Bottom of the lowest band, from local energies, in an orthorhombic lattice with space group Pnna

A particle in the infinite continuum has H = −∇² + V, where

V = −1.5 C₁ − 3 C₂ − 1.5 C₃
C₁ = sin x sin z
C₂ = cos y cos z
C₃ = sin 2x sin y

The coordinates are the phases bᵢ·r of the cell's reciprocal basis, so ∇² = ∂x² + 1.5∂y² + 2∂z², with energies in units of ħ²b₁²/2m. Reciprocal vectors G = (h, j, l) have integer entries, and |G|² = h² + 1.5j² + 2l². Bound the least energy E₀, which is measured from V's mean.

Bounds are rounded outwards (lower ones down, upper ones up). Percentages come from the printed numbers.

Term by term V ≥ −(1.5×1 + 3×1 + 1.5×1) = −6, and subdividing the cell proves V ≥ v = −3.59. To improve on E₀ ≥ −3.59, write H = (∇ + ∇S)†·(∇ + ∇S) + ε, with S real and periodic. Here ε = V + ∇²S − |∇S|² is the local energy of exp(−S). The first term is nonnegative and annihilates exp(−S), so min ε ≤ E₀ ≤ max ε (Barta).

Build S from C₁, C₂ and C₃. Each symmetrized wave C below has −∇²C = tC, so its coefficient in ∇Cᵢ·∇Cⱼ is that in CᵢCⱼ times (tᵢ + tⱼ − t)/2.

wave | t | size at most
C₁ | 3 | 1
C₂ | 3.5 | 1
C₃ | 5.5 | 1
C₄ = cos 2x | 4 | 1
C₅ = cos x sin y sin z | 4.5 | 1
C₆ = cos 2y | 6 | 1
C₇ = cos 2z | 8 | 1
C₈ = sin x cos y sin 2z | 10.5 | 1
C₉ = sin 2x sin 2y cos z | 12 | 1
C₁₀ = cos 2x cos 2z | 12 | 1
C₁₁ = cos 3x sin y sin z | 12.5 | 1
C₁₂ = cos 2y cos 2z | 14 | 1
C₁₃ = cos 4x | 16 | 1
C₁₄ = cos 4x cos 2y | 22 | 1

C₁² = 1/4 − (1/4) C₄ − (1/4) C₇ + (1/4) C₁₀, so |∇C₁|² = 3/4 − (1/4) C₄ + (1/4) C₇ − (3/4) C₁₀
C₁C₂ = (1/2) C₈, so ∇C₁·∇C₂ = −C₈
C₁C₃ = (1/2) C₅ − (1/2) C₁₁, so ∇C₁·∇C₃ = C₅ + C₁₁
C₂² = 1/4 + (1/4) C₆ + (1/4) C₇ + (1/4) C₁₂, so |∇C₂|² = 7/8 + (1/8) C₆ − (1/8) C₇ − (7/8) C₁₂
C₂C₃ = (1/2) C₉, so ∇C₂·∇C₃ = −(3/4) C₉
C₃² = 1/4 − (1/4) C₆ − (1/4) C₁₃ + (1/4) C₁₄, so |∇C₃|² = 11/8 − (5/8) C₆ + (5/8) C₁₃ − (11/8) C₁₄

For S = s₁C₁ + s₂C₂ + s₃C₃, ε has mean −0.75 s₁² − 0.875 s₂² − 1.375 s₃², and its terms include C₁ times −1.5 − 3 s₁, C₂ times −3 − 3.5 s₂ and C₃ times −1.5 − 5.5 s₃.

The coefficients −0.5, −6/7 and −3/11 would make ∇²S cancel V. Tuned for a term-by-term estimate, S = −0.19 C₁ − 0.68 C₂ − 0.27 C₃ gives
ε = −0.5319125 − 0.93 C₁ − 0.62 C₂ − 0.015 C₃ + 0.009025 C₄ − 0.1026 C₅ − 0.0122375 C₆ + 0.048775 C₇ + 0.2584 C₈ + 0.2754 C₉ + 0.027075 C₁₀ − 0.1026 C₁₁ + 0.4046 C₁₂ − 0.0455625 C₁₃ + 0.1002375 C₁₄.
The waves add up to at most 2.9516 in size, so E₀ ≥ −3.484.

Tuned for the true minimum, S = −0.33 C₁ − 0.59 C₂ − 0.22 C₃ gives
ε = −0.4528125 − 0.51 C₁ − 0.935 C₂ − 0.29 C₃ + 0.027225 C₄ − 0.1452 C₅ − 0.0132625 C₆ + 0.0162875 C₇ + 0.3894 C₈ + 0.1947 C₉ + 0.081675 C₁₀ − 0.1452 C₁₁ + 0.3045875 C₁₂ − 0.03025 C₁₃ + 0.06655 C₁₄.
At (π/2, 0, π/2), ε ≈ −1.206, and subdivision proves −1.252 ≤ ε ≤ 1.08 everywhere.

Since min ε is concave in S, it can be maximized numerically, and then proved by subdivision. The listed waves join S in order of their terms' sizes in the last ε above. The shortfall is measured from the upper end of −0.8208 ≤ E₀ ≤ −0.8207, which Ritz's method and a Schur complement give in 533 fully symmetric functions (the ground state is positive, so it has that symmetry).

waves in S | rounded coefficients of C₁, C₂, C₃ | E₀ ≥ | relative shortfall | time
C₁, C₂ and C₃ | −0.33, −0.59, −0.22 | −1.248 | 52% | 0.1 s
+ C₈, C₁₂ | −0.37, −0.68, −0.23 | −1.085 | 32% | 0.7 s
+ C₅, C₉, C₁₁ | −0.40, −0.73, −0.24 | −1.029 | 25% | 1.4 s
+ C₄, C₆, C₇, C₁₀, C₁₃, C₁₄ | −0.41, −0.73, −0.24 | −0.929 | 13% | 0.7 s
+ 14 more from the previous row's ε | −0.43, −0.78, −0.25 | −0.859 | 4.7% | 1.4 s

Add one wave to C₁, C₂ and C₃ and optimize again, for six of the eleven others. C₁₂ with a rounded coefficient of 0.014 gives E₀ ≥ −1.198 (removing 12% of the shortfall). C₅, C₈, C₉, C₁₀ and C₁₁ each remove little or nothing.

Second-order perturbation theory gives −1.5²×(1/4)/3 − 3²×(1/4)/3.5 − 1.5²×(1/4)/5.5 ≈ −0.9326, which is provably too low, by about 14% of |E₀|.